One electron on the bare nuclei of C₂H₂O₂S (SMILES O=CC(=O)S)

The 7 nuclei of C₂H₂O₂S are fixed by this idealized Z-matrix, in bohr and degrees:
O1
C2 O1 2.3
C3 C2 2.85 O1 124
O4 C3 2.3 C2 124 O1 180
S5 C3 3.25 C2 109 O1 0
H6 C2 2.1 O1 123 C3 180
H7 S5 2.55 C3 97 C2 0
One nonrelativistic electron in ℝ³ has H = −½Δ − Σ Zᵢ/rᵢ in atomic units. We enclose the deepest levels of this ion, C₂H₂O₂S⁴⁵⁺.

Bounds are rounded outwards (lower ones down, upper ones up). Percentages come from the printed numbers.

Near a nucleus Z, the other 6 attract by Φ + U₁ + U₂ + …, where the multipole Uₗ has the angular mean square (Mₗrˡ)²/(2l+1), so M₁ is the field. Its 1s level should be near e = −Z²/2 − Φ. Distances are shown rounded, but all sums use them unrounded.
S5: Φ = 8/5.32 + 6/4.97 + 6/3.25 + 8/4.98 + 1/6.89 + 1/2.55 ≈ 6.698, so e ≈ −134.698. The fields, 0.57 from C3, 0.32 from O4, 0.28 from O1, 0.24 from C2 and 2 more, combine to M₁ = 1.29; M₂ = 0.248 and M₃ = 0.070.

Cutting space into disjoint balls and their exterior, with Neumann conditions, lowers every level. For a nucleus alone in a ball of radius d, the slopes of hydrogen's regular s and p solutions at Zd give floors, in units of Z²: S (d = 0.9) has its first two levels above −0.501×256 and −0.127×256; O (d = 0.7) has no level under −0.503×64; C (d = 0.7) has no level under −0.522×36; H (d = 0.5) has no level under −3.056. In O1's ball the others attract by at most Σ Z/(distance − 0.7) ≈ 6/1.6 + 6/3.85 + 8/5.93 + 16/4.62 + 1/3.17 + 1/2.99, which rounds up to 10.8. The exterior's potential is harmonic, so it is lowest on some ball's surface. For each ball, here are that attraction, the floors under its first two levels, and the floor under the potential on its surface.
ball | others | first | second | surface
O1, O4 | 10.8 | −43.0 | – | −22.3
C2 | 14.6 | −33.4 | – | −23.2
C3 | 16.8 | −35.6 | – | −25.4
S5 | 8.6 | −136.9 | −41.2 | −26.4
H7 (the worst H) | 14.9 | −18.0 | – | −16.9
So at most one level lies under ρ = −43, set by O1's first level, and the ground energy is at least −136.9, against −1058 for the united atom. The balls tried give no ρ a full hartree above the 1s levels of C and O, so those aren't enclosed.

With that count, Temple's lower bound lies about σ²/(−43 − e) under the energy of a trial function with variance σ². A plain 1s has σ² ≈ M₁²/Z² + 9M₂²/2Z⁴ + 45M₃²/Z⁶. The factor 1 + Σ Uₗ(1/(lZ²) + r/((l+1)Z)), over l ≤ L, cancels those multipoles and gains about 9M₁²/4Z⁴ + 15M₂²/2Z⁶ + 525M₃²/8Z⁸.
S5: σ² ≈ 1.29²/256 + 0.248²/14564 + 0.070²/372827 ≈ 0.0065, and with every remainder bounded it is at most 0.0065, costing 0.0065/91.7 = 7.1×10⁻⁵. Polarizing gains 5.7×10⁻⁵ + 2.7×10⁻⁸ + 7.5×10⁻¹¹, and leaves σ² ≤ 4.7×10⁻⁶, 3.8×10⁻⁸, 2.4×10⁻⁸ for L = 1, 2, 3.

Temple's and Ritz's bounds take 80 ms of interval arithmetic. The table has the level's enclosure without polarization, its widths before rounding as L grows, and the best enclosure.
level | near | L=0 | widths at L=1, 2, 3 | best | width/Φ
1 | S5 | [−134.698065, −134.697993] | 5×10⁻⁸, 4×10⁻¹⁰, 2×10⁻¹⁰ | [−134.698050475, −134.698050474] | 1×10⁻⁸%

To more digits S5's e is in [−134.6979935, −134.6979934], so level 1 lies between 5.69×10⁻⁵ and 5.71×10⁻⁵ below it. The balls' −136.9 was 1.6% too low.